Bounding an observable with 2-RDM conditions: 6 electrons in 6 orbitals of the molecule C=C1C=NC=N1 with the three bonds at C1 each 24° out of plane

The molecule C₄H₄N₂ (SMILES C=C1C=NC=N1, with its heavy atoms numbered from the left), with the three bonds at C1 each 24° out of plane. Bond lengths in Å: C1–C2 1.33; C2–C3 1.48; C3–N4 1.28. We keep 6 electrons in 6 delocalized RHF/6-31G* orbitals, named by their main parts, and freeze the other 36. Filled in the mean field: 1 = σ(C2–C3), 2 = π(C3–N4) + π(C1–C2), 3 = π(C3–N4) − π(C1–C2). Empty: 4 = π*(C3–N4) − π*(C1–C2), 5 = π*(C3–N4) + π*(C1–C2), 6 = σ*(C2–C3).

H = Σ h_pq E_pq + ½ Σ (pq|rs)(E_pq E_rs − δ_qr E_ps), where E_pq = a_p†a_q + b_p†b_q, and a and b annihilate up and down electrons. Our bounds are for this finite model, defined by these rounded integrals, with h_pq = h_qp, (pq|rs) = (qp|rs) = (rs|pq) and all others zero. Repulsion integrals under 10 were replaced by their mean field. All energies are in millihartree.
h11 = −2972, h22 = −2173, h33 = −1909, h44 = −1832, h55 = −1795, h66 = −1911, h16 = −3, h23 = 22, h24 = −232, h25 = −31, h34 = 158, h35 = −192, h45 = −69
(11|11) = 737, (11|22) = 390, (11|33) = 333, (11|44) = 389, (11|55) = 443, (11|66) = 656, (22|22) = 424, (22|33) = 276, (22|44) = 362, (22|55) = 349, (22|66) = 385, (33|33) = 368, (33|44) = 329, (33|55) = 344, (33|66) = 337, (44|44) = 372, (44|55) = 365, (44|66) = 386, (55|55) = 409, (55|66) = 450, (66|66) = 640
(12|12) = 24, (13|13) = 10, (14|14) = 29, (15|15) = 17, (16|16) = 152, (23|23) = 71, (24|24) = 86, (25|25) = 57, (26|26) = 12, (34|34) = 83, (35|35) = 66, (45|45) = 125, (46|46) = 15, (56|56) = 29
(11|23) = −26, (11|24) = 105, (11|25) = 21, (11|34) = −51, (11|35) = 86, (11|45) = 13, (22|16) = −46, (22|23) = 67, (22|34) = −64, (22|45) = 93, (33|16) = 47, (33|23) = −48, (33|25) = −15, (33|34) = 29, (33|35) = 10, (33|45) = −68, (44|16) = −15, (44|45) = 20, (55|16) = 22, (55|23) = −20, (55|24) = 41, (55|34) = −24, (55|35) = 51, (55|45) = −11, (66|23) = −23, (66|24) = 95, (66|25) = 19, (66|34) = −48, (66|35) = 87, (66|45) = 12
(12|13) = −10, (12|14) = 26, (12|56) = −23, (13|14) = −12, (13|56) = 13, (14|36) = −10, (14|56) = −25, (15|26) = −12, (15|46) = −15, (16|23) = −40, (16|24) = −16, (16|25) = −50, (16|35) = 33, (16|45) = −84, (23|24) = −31, (23|25) = −11, (23|34) = −47, (23|35) = −19, (23|45) = 81, (24|25) = 46, (24|35) = 48, (25|34) = 36, (25|45) = 17, (26|46) = 12, (34|35) = −38, (34|45) = −54, (35|45) = −14, (36|56) = 12

We want two-sided bounds on A = d2, the probability that orbital 2 is doubly occupied, in the lowest singlet. Which conditions matter for it? The variational 2-RDM (two-electron reduced density matrix) lower bound, or bootstrap, is a semidefinite program. Its unknowns are the one- and two-body moments (expectation values), and it minimizes ⟨H⟩ under conditions that the true state meets. The moments that it finds, the minimizer, need not be those of any state. They can be taken real, and averaged over spin rotations and the changes of orbitals' signs that leave H unchanged. We start with the sum rules ⟨N⟩ = 6, ⟨E_pq N⟩ = 6⟨E_pq⟩ and ⟨S²⟩ = 0, and with ⟨O†O⟩ ≥ 0 for every O that removes two electrons (the P condition), adds two (Q) or moves one (G). To bound A, we minimize ⟨A⟩ or ⟨−A⟩ instead, with the ceiling ⟨H⟩ ≤ −8859.80, which is just above the energy of multireference CISD (up to two electrons moved from 222000 or 220200). We build several such CI states with the help of the exact eigenvector, and pick one with a small error. At each step we try further conditions, going on to larger ones, up to a limit, if none gains much. We shortlist them by their results, and from that list keep the cheapest that narrows the range at least half as much as the best. Tables also give the gain in the energy bound.

For orbital 1, say, α1 = a1†a1, β1 = b1†b1, α1′ = 1 − α1, n1 = E11, m1 = 2 − n1, S1 is its spin, and z1, s1 and d1 project on zero, single and double occupation. A configuration lists the number of electrons in each orbital. We compare with a trial state, here the lowest singlet eigenvector, at −8860.838. Its main configurations, with their weights rounded down, are 222000 92.5%, 220200 1.9%, 211110 1.3%, 202200 1.1%, 220110 0.73%, 202110 0.53%. Numbers are computed in floating point unless they are called proved. Proved bounds are rounded outwards. Unproved energies and gains can be off by 1 in their last digit, as we round them so that they add up. Working uses the printed numbers, an expectation value given without working uses the unrounded moments, and a 0 may be a small number rounded.

The trial state has ⟨A⟩ = 0.9634. Adding λA to H, made Hermitian, would change its energy by λ⟨A⟩ − ½χλ² to second order, with χ = 0.0825 per hartree. So actual states with a small extra energy g can shift ⟨A⟩ by about √(2χg). P, Q and G bound the energy by −8867.172, which is g = 7.372 below the ceiling, and that suggests a range of ±0.0349. Diagonalizing H + λA for all λ shows that actual singlet states within that g shift it by −0.0434 and +0.0265 at most.

Step 1. The range is 0.9157 to 0.9906, a width of 0.0749. We always look at the end that is further from the trial state's value. Here that is the lower end, the minimizer of ⟨A⟩. We show a few of the moments, rounded, in units of 10⁻⁴. We mostly pick ones that differ a lot from the trial state's, or that A or a test below depends on.
moment | meaning | trial state | minimizer
d2 | orbital 2 doubly occupied | 9634 | 9157
m2 | holes in orbital 2 | 568 | 1214
n4 | electrons in orbital 4 | 921 | 1487
n5 | electrons in orbital 5 | 446 | 708
z1 | σ(C2–C3) empty | 52 | 81
E42 | an electron from orbital 2 to orbital 4 | 321 | 795
E42E53 | electrons from orbital 2 to orbital 4 and from orbital 3 to orbital 5 | −1497 | −2355
Against the trial state, the minimizer changes the terms of H that move no electrons by +44.91. Among the others, it saves most on moving two electrons from orbitals 2 and 3 to orbitals 4 and 5 (−9.63), then a pair from orbital 2 to orbital 4 (−6.28), then two electrons from σ(C2–C3) and orbital 2 to orbital 5 and σ*(C2–C3) (−5.76).
With K = n4 + n5 + n6 electrons excited, ⟨K(K − 1)⟩/⟨K⟩ would be 1 for double excitations alone. It is 1.07 in the trial state and 1.51 in the minimizer, whose excitations come in larger bunches.

In the first two steps we search separately for broken equations ⟨[H, E_pq]⟩ = 0, and may reserve a numbered test for one of them, even if other kinds of test promise more. To find the other numbered tests, we scan thousands of simple inequalities at the minimizer, and pick a few that it breaks, favouring short ones with a large estimated gain. For contrast, we sometimes add one that it meets.

(1) An eigenstate's energy doesn't change to first order when orbital 4 is rotated into orbital 2, so ⟨[H, E24]⟩ = 0. We write out the commutator's largest terms, with the moments as plain numbers, and add the others last.
⟨[H, E24]⟩ = ⟨−538 E42 − 47 E43² + 84 E61E52 − 65 n5 + 47 m3 + 184 m1 + 43 E52E43 + …⟩ = −538(0.0795) − 47(−0.2826) + 84(0.1298) − 65(0.0708) + 47(0.0976) + 184(0.0226) + 43(−0.0932) + (−5.09) ≈ −23.54, which is impossible.

(2) An odd number of electrons in orbital 2 leaves a net spin. With Y = m2 − 1 and T = 2 S1 + S2 + 2 S6, Y + 2Tz is odd, so its square is at least 1, and averaging over rotations gives 3Y² + 4T² ≥ 3.
⟨Y²⟩ = ⟨1 − m2 + 2 z2⟩ = 10000 − 1214 + 2(371) = 9528
⟨T²⟩ = ⟨3 s1 + ¾ s2 + 3 s6 + 4 S1·S2 + 8 S1·S6 + 4 S2·S6⟩ = 3(63) + ¾(472) + 3(71) + 4(−42) + 8(−47) + 4(6) = 236
⟨3Y² + 4T² − 3⟩ = 3(9528) + 4(236) − 30000 = −472, which is impossible. The trial state gives 180.

(3) The spin of σ(C2–C3) can't pair fully with orbital 2 and σ*(C2–C3) at once. They have spin j ≤ 1, and its product with a spin ½ is at least −(j + 1)/2. So S1·(S2 + S6) ≥ −s1.
⟨s1 + S1·S2 + S1·S6⟩ = 63 + (−42) + (−47) = −26, which is impossible. The trial state gives 9.5.

(4) Let T = S1 + S2 + S6, the spin of σ(C2–C3), orbital 2 and σ*(C2–C3), and X = s2 − s1 − s6. If just 2 is singly occupied, X = 1 and a spin is left over, so T² ≥ ¾. Otherwise X ≤ 0. So T² ≥ ¾X.
⟨T² − ¾X⟩ = ⟨(3/2) s1 + (3/2) s6 + 2 S1·S2 + 2 S1·S6 + 2 S2·S6⟩ = (3/2)(63) + (3/2)(71) + 2(−42) + 2(−47) + 2(6) = 35, so it holds. The trial state gives 74.

Erdahl's T1 condition is ⟨O†O + OO†⟩ ≥ 0 for any sum O of products of three annihilators. The three-body terms cancel. T2 is like T1, but for products of a creator followed by two annihilators. Braces limit O to some orbitals. Three sets in braces give the orbitals for each of O's three factors. Doublet or quartet limits O to that spin. We can ask that a few orbitals have a positive reduced density matrix, with only the electron numbers and spins that the other orbitals can complete. Its higher moments are new unknowns, shared with any other condition on those orbitals. The Brillouin conditions are ⟨[H, E_pq]⟩ = 0, which holds in any eigenstate.
A condition's cost is its number of Lagrange multipliers: one for an equation or inequality, and r(r + 1)/2 for each spin block with r rows, which makes 2034 for P, Q and G.
To search for good orbitals for a type of condition, we estimate the gains of many choices for the end that we look at, solve with up to three of the most promising, and list the best for that end. Other candidates may just take the orbitals of a numbered test. In all we solve with 17 conditions, and list 9.
condition | cost | energy gain | least ⟨A⟩ | greatest ⟨A⟩ | width
(1) alone | 1 | 0.000 | 0.9167 | 0.9902 | 0.0735
(3) alone | 1 | 0.093 | 0.9164 | 0.9906 | 0.0742
Brillouin conditions | 15 | 0.000 | 0.9174 | 0.9899 | 0.0725
T1 on {1,2,6} | 37 | 0.339 | 0.9169 | 0.9904 | 0.0735
quartet T2 on {1,2,6} | 45 | 0.228 | 0.9179 | 0.9905 | 0.0726
(2) for every choice of orbitals | 60 | 0.013 | 0.9168 | 0.9905 | 0.0737
density matrix of {1,2,6} | 105 | 0.696 | 0.9191 | 0.9901 | 0.0710
T2 on {2,3,4,5}†{1,6}{1,6} | 146 | 1.405 | 0.9233 | 0.9894 | 0.0661
T1 on {2,5}{2,3,4}{3,4,5} | 181 | 1.260 | 0.9229 | 0.9884 | 0.0655
The Brillouin conditions close 0% of the energy gap, and 3% of the range. We keep T2 on {2,3,4,5}†{1,6}{1,6}.

Step 2. We look at the lower end, the minimizer of ⟨A⟩.
moment | meaning | trial state | minimizer
d2 | orbital 2 doubly occupied | 9634 | 9233
m2 | holes in orbital 2 | 568 | 1138
z1 | σ(C2–C3) empty | 52 | 80
S2·S3 | spin correlation of orbital 2 and orbital 3 | −94 | −197
E42E53 | electrons from orbital 2 to orbital 4 and from orbital 3 to orbital 5 | −1497 | −2286
⟨K(K − 1)⟩/⟨K⟩ is 1.44, against 1.07 in the trial state.

(5) W = S2·S3 − S3·S4 vanishes unless orbital 3 has an unpaired electron. If only orbital 2 has one too, W ≥ −¾, and if only 4 has, W ≥ −¼. If both have, W is 0 in the quartet and ±½√3 in the doublets. So, rounding down, W ≥ −⅞ s3.
⟨⅞ s3 + S2·S3 − S3·S4⟩ = ⅞(275) + (−197) − 59 ≈ −15.4, which is impossible. The trial state gives 20.6.

(6) This tests the amplitude for moving two electrons from σ(C2–C3) and orbital 5 to orbital 2 and σ*(C2–C3) with the T2 operators u = b1†a1a6 and v = b2†a1a5, writing (u,v) for ⟨u†v + vu†⟩.
(u,u) = ⟨α1β1′α6 + α1′β1α6′⟩ = ⟨½ m1 − z1 + ⅔ S1·S6⟩ = ½(225) − 80 + ⅔(−48) = 0.5
(v,v) = ⟨α1β2′α5 + α1′β2α5′⟩ = ⟨½ m1 − ¼ m1m2 − ¼ m1n5 + ¼ m2n5 + ⅓ S1·S2 + ⅓ S1·S5 + ⅓ S2·S5⟩ = ½(225) − ¼(185) − ¼(226) + ¼(793) + ⅓(−20) + ⅓(16) + ⅓(20) ≈ 213
(u,v) = ⟨−a6†b2†b1a5⟩ = ⟨−⅓ E21E65 − ⅙ E61E25⟩ = −⅓(253) − ⅙(−182) = −54
For O = 5u + v, (O,O) = 25(0.5) + 213 + 10(−54) = −314.5, which is impossible. The trial state gives 69.

T2′ extends T2 by letting each of its two squares add its own single annihilators, on any of the same orbitals, to O.
We solve with 20 conditions, and list 9.
condition | cost | energy gain | least ⟨A⟩ | greatest ⟨A⟩ | width
(6) alone | 1 | 0.161 | 0.9243 | 0.9893 | 0.0650
density matrix of {2,3} | 15 | 0.015 | 0.9238 | 0.9894 | 0.0656
Brillouin conditions | 15 | 0.000 | 0.9248 | 0.9886 | 0.0638
T1 on {2,3,4} | 37 | 0.314 | 0.9247 | 0.9890 | 0.0643
T2 on {1,2}†{1}{5,6} | 46 | 0.173 | 0.9244 | 0.9893 | 0.0649
density matrix of {2,3,4} | 105 | 0.538 | 0.9262 | 0.9885 | 0.0623
doublet T2 on {2,3}†{2,3,4}{2,3,4} | 171 | 0.282 | 0.9244 | 0.9891 | 0.0647
T1 on {2,3,4,5} | 220 | 1.392 | 0.9298 | 0.9862 | 0.0564
T2′ on {2,3,4}†{2,4}{2,3,4} | 510 | 0.357 | 0.9249 | 0.9889 | 0.0640
We keep T1 on {2,3,4,5}.

Step 3. We look at the lower end, the minimizer of ⟨A⟩.
moment | meaning | trial state | minimizer
d2 | orbital 2 doubly occupied | 9634 | 9298
m2 | holes in orbital 2 | 568 | 1091
n4 | electrons in orbital 4 | 921 | 1389
m1n6 | holes in σ(C2–C3) times electrons in σ*(C2–C3) | 242 | 299
E42² | a pair from orbital 2 to orbital 4 | −2066 | −2875
⟨K(K − 1)⟩/⟨K⟩ is 1.41, against 1.07 in the trial state.

(7) This tests the amplitude for moving two electrons from σ(C2–C3) and orbital 4 to orbital 3 and σ*(C2–C3) with the T2′ operators u = E64a6, v = a1E14 and w = E13a6.
(u,u) = ⟨n6 − d6 − 2 S4·S6⟩ = 176 − 62 − 2(3) = 108
(v,v) = ⟨m1 − z1 − 2 S1·S4⟩ = 206 − 76 − 2(1) = 128
(w,w) = ⟨m3 − ½ m1m3 + ½ m1n6 − ½ m3n6 − 2 S1·S3⟩ = 931 − ½(179) + ½(299) − ½(150) − 2(1) = 914
(u,v) = ⟨−¼ m1n6 + S1·S6⟩ = −¼(299) + (−37) ≈ −112
(u,w) = ⟨E31E64⟩ = 165
(v,w) = ⟨½ E61E34⟩ = ½(−36) = −18
For O = 6u + 5v − w, (O,O) = 36(108) + 25(128) + 914 + 60(−112) − 12(165) − 10(−18) = −518, which is impossible. The trial state gives 545.

(8) This tests the amplitude for moving a pair from σ(C2–C3) to orbital 2 with the T1 operators u = a1b1a6, v = a2b2a6 and w = a3b3a6.
(u,u) = ⟨α1β1α6 + α1′β1′α6′⟩ = ⟨½ n6 + z1 − ½ m1n6⟩ = ½(176) + 76 − ½(299) = 14.5
(v,v) = ⟨α2β2α6 + α2′β2′α6′⟩ = ⟨½ n6 + z2 − ½ m2n6⟩ = ½(176) + 389 − ½(135) = 409.5
(w,w) = ⟨α3β3α6 + α3′β3′α6′⟩ = ⟨½ n6 + z3 − ½ m3n6⟩ = ½(176) + 344 − ½(150) = 357
(u,v) = ⟨a2†b2†b1a1⟩ = ⟨½ E21²⟩ = ½(184) = 92
(u,w) = ⟨a3†b3†b1a1⟩ = ⟨½ E31²⟩ = ½(122) = 61
(v,w) = ⟨a3†b3†b2a2⟩ = ⟨½ E32²⟩ = ½(320) = 160
For O = 12u − 2v − w, (O,O) = 144(14.5) + 4(409.5) + 357 − 48(92) − 24(61) + 4(160) = −1157, which is impossible. The trial state gives 662.

We solve with 31 conditions, and list 10. From a long list like this one we also drop some at random, but never the best of all for that end.
condition | cost | energy gain | least ⟨A⟩ | greatest ⟨A⟩ | width
(7) alone | 1 | 0.021 | 0.9299 | 0.9862 | 0.0563
Brillouin conditions | 15 | 0.000 | 0.9309 | 0.9855 | 0.0546
T1 on {6}{1,2,3}{1,2,3} | 51 | 0.104 | 0.9303 | 0.9858 | 0.0555
T1 on {1,2,3,6} | 220 | 0.105 | 0.9303 | 0.9858 | 0.0555
T2′ on {1,6}†{1,6}{3,4} | 336 | 0.204 | 0.9307 | 0.9855 | 0.0548
density matrix of {1,2,5,6} | 860 | 1.116 | 0.9353 | 0.9834 | 0.0481
T1 on {1,2,4,5,6} | 875 | 0.833 | 0.9333 | 0.9842 | 0.0509
T2 on {1,2,6}†{1,5,6}{1,2,4,6} | 2208 | 0.732 | 0.9332 | 0.9844 | 0.0512
doublet T1 | 2485 | 2.485 | 0.9417 | 0.9795 | 0.0378
all of T1 | 2695 | 2.502 | 0.9418 | 0.9795 | 0.0377
We keep doublet T1.

Step 4. We look at the lower end, the minimizer of ⟨A⟩.
moment | meaning | trial state | minimizer
d2 | orbital 2 doubly occupied | 9634 | 9417
m2 | holes in orbital 2 | 568 | 915
n4 | electrons in orbital 4 | 921 | 1214
E42² | a pair from orbital 2 to orbital 4 | −2066 | −2675
E42E53 | electrons from orbital 2 to orbital 4 and from orbital 3 to orbital 5 | −1497 | −1889

The stability condition is ⟨[O†, [H, O]]⟩ ≥ 0 for every combination O of the E_pq, which keeps N and S and so can't lower the energy.
We solve with 22 conditions, and list 10.
condition | cost | energy gain | least ⟨A⟩ | greatest ⟨A⟩ | width
Brillouin conditions | 15 | 0.000 | 0.9425 | 0.9790 | 0.0365
density matrices of {1,2,3}, {1,2,4} and {1,2,5} | 315 | 0.000 | 0.9417 | 0.9795 | 0.0378
T2′ on {1,2,3} | 606 | 0.000 | 0.9417 | 0.9795 | 0.0378
stability condition | 666 | 0.000 | 0.9417 | 0.9795 | 0.0378
quartet T2 on {1,2,3,4,5}†{1,2}{1,3,4,5,6} | 1035 | 0.030 | 0.9420 | 0.9795 | 0.0375
density matrices of {1,3,4,6} and {2,3,4,5} | 1720 | 0.258 | 0.9433 | 0.9783 | 0.0350
all of T1 | 2695 | 0.017 | 0.9418 | 0.9795 | 0.0377
T2′ on {2,3,4,5} | 2928 | 0.068 | 0.9421 | 0.9791 | 0.0370
T2 on {1,3,4,6}†{1,3,6}{3,4,5,6} | 3906 | 0.003 | 0.9418 | 0.9795 | 0.0377
quartet T2 | 4095 | 0.121 | 0.9425 | 0.9790 | 0.0365
We keep the density matrices of {1,3,4,6} and {2,3,4,5}.

For comparison, we add whole conditions to P, Q and G in place of ours.
condition | cost | energy gap | width | width with the Brillouin conditions too
all of T1 | 2695 | 1.035 | 0.0376 | 0.0364
all of T2′ | 30201 | 0.109 | 0.0277 | 0.0266

For the conditions that we kept, the Lagrange multipliers write A and −A as constants plus terms with nonnegative expectation values (sum-of-squares certificates, too long to print). Rounding them and the trial state, checking in exact arithmetic and rounding the result outwards proves 0.9433 ≤ ⟨A⟩ ≤ 0.9783.